Moment bounds for ions of spin 1/2 and 1 joined by two ligands at 100°

The cluster has seven orbitals and 11 electrons, with model parameters in eV:
- ion A: orbital d₁ at ε = 0; U = 4
- ligands L and M: orbitals x and y at ε = −8; U = 4, J = 0.8
- ion B: orbitals d₁ and d₂ at ε = −2.8; U = 4, J = 0.6
Each atom has Σ εᵢnᵢ + U Σ nᵢ↑nᵢ↓, plus Kanamori's (U − 5J/2)nᵢnⱼ − 2J Sᵢ·Sⱼ + J(c†ᵢ↑c†ᵢ↓cⱼ↓cⱼ↑ + h.c.) for each pair of its orbitals. The hopping −t Σσ (c†ᵢσ cⱼσ + h.c.) has t = 1.15 for A(d₁)–L(x) and A(d₁)–M(x); t = −1.15 for B(d₁)–L(x) and B(d₁)–M(x); t = 0.96 for A(d₁)–L(y), B(d₁)–L(y), A(d₁)–M(y) and B(d₁)–M(y); t = 0.1 for A(d₁)–B(d₁).

E(S) is this finite model's lowest energy with total spin S, measured from −35.4 eV, the rounded minimum without hopping. Do high-degree operators on single atoms or bilinears between atoms give the better lower bound?

Bounds are rounded outwards (lower ones down, upper ones up). Gaps and percentages come from the printed numbers, and those marked ≤ are rounded up.

Writing n(s) for n electrons with spin s, the interacting atoms have these lowest energies at and near their fillings:
- A: 0(0) at 0; 1(1/2) at 0; 2(0) at 4
- L and M: 2(0) at −12.8; 2(1) at −14.4; 3(1/2) at −16; 4(0) at −16
- B: 1(1/2) at −2.8; 2(0) at −2.2; 2(1) at −3.4; 3(1/2) at 0.6

Without hopping, a lowest state has 1(1/2) on A, 4(0) on L, 4(0) on M and 2(1) on B, at −16 − 16 − 3.4. With it, numerical eigenvectors give E(1/2) ≤ −1.85313 and E(3/2) ≤ −1.80109. For certified lower bounds we minimize ⟨H⟩ over symmetric moments that make ⟨X†Y⟩ positive semidefinite for X and Y in one list for the whole cluster, in a state annihilated by Σnᵢ − 11, by the total Sᶻ − S and S⁺, and by operators that lead to an impossible sector. The list always has 1, c, c† and the bilinears within each atom.

One route adds the bilinears between atoms, which gives the D, Q and G conditions. The other makes each interacting atom's density matrix positive, and adds the spin-½ parts of its cubic operators c†cc and quintic ones c†c†ccc, with adjoints, in which just one orbital, a hopping one, appears an odd number of times. For example, with L's orbitals numbered in order, the commutator of c₁↑ with that atom's energy is −8c₁↑ + 4n₁↓c₁↑ + 1.6n₂↑c₁↑ + 2.4n₂↓c₁↑ − 0.8S⁻₂c₁↓ + 0.8c†₁↓c₂↓c₂↑. Spin dressing adds Sᶻc↑ + S⁻c↓, with an ion's spin and another atom's hopping electron.

constraints | moments for each S | seconds | E(1/2) ≥ | E(3/2) ≥ | gap/|E(1/2)|
atomic density matrices | 179, 179 | 0.2 | −2.571 | −1.8176 | 39%
those + cubic | 433, 433 | 0.8 | −2.085 | −1.80138 | 13%
those + cubic + quintic | 937, 937 | 3.1 | −2.055 | −1.80138 | 11%
DQG | 595, 595 | 1.8 | −1.85321 | −1.80110 | ≤0.01%
DQG + atomic density matrices | 607, 607 | 3.2 | −1.85321 | −1.80110 | ≤0.01%
both routes | 1271, 1271 | 17 | −1.85317 | −1.80110 | ≤0.01%
both + spin dressing | 1621, 1621 | 33 | −1.85317 | −1.80110 | ≤0.01%

For the doublet, which hopping takes down to −1.85 eV, DQG ends within 0.08 meV, while the atomic route leaves 201.87 meV. The trial states put the quartet 52.04 meV above the doublet, and the table proves at least 52.03 meV. These are some uncertified optimal moments for S = 1/2, each rounded on its own, where a hop is Σσ (c†c + h.c.).

mean of | first row | with cubic | DQG | last row | trial state, symmetrized
electrons in A(d₁) | 1.000 | 1.081 | 1.153 | 1.153 | 1.153
electrons in L(x) | 1.790 | 1.861 | 1.890 | 1.890 | 1.890
electrons in L(y) | 1.952 | 1.929 | 1.955 | 1.955 | 1.955
electrons in B(d₁) | 1.000 | 1.080 | 1.158 | 1.158 | 1.158
electrons in B(d₂) | 1.516 | 1.258 | 1.000 | 1.000 | 1.000
spin squared on A | 0.750 | 0.681 | 0.627 | 0.627 | 0.627
spin squared on B | 1.355 | 1.531 | 1.790 | 1.790 | 1.790
hop A(d₁)–L(x) | 0.814 | 0.560 | 0.479 | 0.479 | 0.479
hop A(d₁)–L(y) | 0.201 | 0.325 | 0.243 | 0.243 | 0.243
hop A(d₁)–B(d₁) | 1.161 | 0.385 | 0.391 | 0.391 | 0.391
hop L(x)–B(d₁) | −0.814 | −0.550 | −0.475 | −0.475 | −0.475
spin product of A and B | −0.558 | −0.607 | −0.761 | −0.761 | −0.761

Scaling every hopping changes the comparison as follows.

S | factor | E(S) ≤ | with cubic | gap | DQG | gap
1/2 | 0.25 | −0.13867 | −0.1406 | 1.4% | −0.13868 | ≤0.01%
1/2 | 0.5 | −0.53033 | −0.5550 | 4.7% | −0.53034 | ≤0.01%
1/2 | 2 | −6.89012 | −7.050 | 2.3% | −6.89034 | ≤0.01%
1/2 | 4 | −19.09176 | −19.1900 | 0.51% | −19.09185 | ≤0.01%
3/2 | 0.25 | −0.13749 | −0.13750 | ≤0.01% | −0.13750 | ≤0.01%
3/2 | 0.5 | −0.52251 | −0.52257 | ≤0.02% | −0.52252 | ≤0.01%
3/2 | 2 | −5.28279 | −5.2839 | 0.021% | −5.28280 | ≤0.01%
3/2 | 4 | −13.23664 | −13.2382 | 0.012% | −13.23665 | ≤0.01%